Moment bounds for a dimer of face-sharing t₂g ions with four electrons

The cluster has six orbitals and four electrons, with model parameters in eV:
- ion A: orbitals a, e and e′ at ε = 0; U = 2.5, J = 0.5
- ion B: orbitals a, e and e′ at ε = −0.5; U = 2.5, J = 0.5
Each atom has Σ εᵢnᵢ + U Σ nᵢ↑nᵢ↓, plus Kanamori's (U − 5J/2)nᵢnⱼ − 2J Sᵢ·Sⱼ + J(c†ᵢ↑c†ᵢ↓cⱼ↓cⱼ↑ + h.c.) for each pair of its orbitals. The hopping −t Σσ (c†ᵢσ cⱼσ + h.c.) has t = 0.2 for A(a)–B(a); t = −0.05 for A(e)–B(e) and A(e′)–B(e′).

E(S) is this finite model's lowest energy with total spin S, measured from 1 eV, the rounded minimum without hopping. Do high-degree operators on single atoms or bilinears between atoms give the better lower bound?

Bounds are rounded outwards (lower ones down, upper ones up, after a tiny safety margin that can shift even round values). Gaps and percentages come from the printed numbers, and those marked ≤ are rounded up.

Writing n(s) for n electrons with spin s, the interacting atoms have these lowest energies at and near their fillings:
- A: 1(1/2) at 0; 2(0) at 2; 2(1) at 1; 3(1/2) at 4.5; 3(3/2) at 3
- B: 1(1/2) at −0.5; 2(0) at 1; 2(1) at 0; 3(1/2) at 3; 3(3/2) at 1.5

Without hopping, a lowest state has 2(1) on A and 2(1) on B, at 1. With it, numerical eigenvectors give E(0) ≤ −0.04538, E(1) ≤ −0.04337 and E(2) ≤ −0.08115. For certified lower bounds we minimize ⟨H⟩ over symmetric moments that make ⟨X†Y⟩ positive semidefinite for X and Y in one list for the whole cluster, in a state annihilated by Σnᵢ − 4, by the total Sᶻ − S and S⁺, and by operators that lead to an impossible sector. The list always has 1, c, c† and the bilinears within each atom.

One route adds the bilinears between atoms, which gives the D, Q and G conditions. The other makes each interacting atom's density matrix positive, and adds the spin-½ parts of its cubic operators c†cc and quintic ones c†c†ccc, with adjoints, in which just one orbital, a hopping one, appears an odd number of times. For example, with A's orbitals numbered in order, the commutator of c₁↑ with that atom's energy is 2.5n₁↓c₁↑ + n₂↑c₁↑ + 1.5n₂↓c₁↑ − 0.5S⁻₂c₁↓ + 0.5c†₁↓c₂↓c₂↑ + n₃↑c₁↑ + 1.5n₃↓c₁↑ − 0.5S⁻₃c₁↓ + 0.5c†₁↓c₃↓c₃↑. Spin dressing adds Sᶻc↑ + S⁻c↓, with an ion's spin and another atom's hopping electron.

constraints | moments for each S | seconds | E(0) ≥ | E(1) ≥ | E(2) ≥ | gap/|E(2)|
atomic density matrices | 87, 176, 176 | 0.2 | −0.501 | −0.431 | −0.251 | 209%
those + cubic | 183, 368, 368 | 0.8 | −0.1136 | −0.165 | −0.0920 | 13%
those + cubic + quintic | 1183, 2368, 2368 | 123 | −0.0472 | −0.1181 | −0.0849 | 4.6%
DQG | 71, 156, 156 | 0.3 | −0.0602 | −0.1189 | −0.08116 | ≤0.02%
DQG + atomic density matrices | 109, 232, 232 | 0.4 | −0.0593 | −0.0782 | −0.08116 | ≤0.02%
both routes | 1183, 2380, 2380 | 123 | −0.04599 | −0.0518 | −0.08116 | ≤0.02%
both + spin dressing | 1271, 2592, 2592 | 134 | −0.04580 | −0.0513 | −0.08116 | ≤0.02%

For the quintet, which hopping takes down to −0.0812 eV, DQG ends within 0.01 meV, while the atomic route leaves 3.75 meV. The trial states put the singlet 35.77 meV above the quintet, and the table proves at least 35.35 meV. These are some uncertified optimal moments for S = 2, each rounded on its own, where a hop is Σσ (c†c + h.c.).

mean of | first row | with cubic | DQG | last row | trial state, symmetrized
electrons in A(a) | 0.500 | 0.667 | 0.739 | 0.739 | 0.739
electrons in A(e) | 0.750 | 0.614 | 0.579 | 0.579 | 0.579
electrons in B(a) | 0.500 | 0.333 | 0.261 | 0.261 | 0.261
electrons in B(e) | 0.750 | 0.886 | 0.921 | 0.921 | 0.921
spin squared on A | 2.000 | 1.872 | 1.875 | 1.875 | 1.875
spin squared on B | 2.000 | 2.188 | 2.181 | 2.181 | 2.181
hop A(a)–B(a) | 1.000 | 0.628 | 0.622 | 0.622 | 0.622
hop A(e)–B(e) | −0.500 | −0.336 | −0.194 | −0.194 | −0.194
spin product of A and B | 1.000 | 0.970 | 0.972 | 0.972 | 0.972

Scaling every hopping changes the comparison as follows, leaving out rows with a trial energy above −0.005 eV.

S | factor | E(S) ≤ | with cubic | gap | DQG | gap
0 | 0.5 | −0.0113 | −0.0310 | 174% | −0.0154 | 36%
0 | 2 | −0.1785 | −0.370 | 107% | −0.2251 | 26%
0 | 4 | −0.6676 | −1.042 | 56% | −0.7650 | 15%
1 | 0.5 | −0.0110 | −0.0549 | 399% | −0.0770 | 600%
1 | 2 | −0.1620 | −0.430 | 165% | −0.272 | 68%
1 | 4 | −0.7012 | −1.050 | 50% | −0.7742 | 10%
2 | 0.25 | −0.005764 | −0.00661 | 15% | −0.005765 | ≤0.02%
2 | 0.5 | −0.022380 | −0.0257 | 15% | −0.022381 | ≤0.01%
2 | 2 | −0.25545 | −0.2773 | 8.6% | −0.25546 | ≤0.01%
2 | 4 | −0.68225 | −0.7049 | 3.3% | −0.68226 | ≤0.01%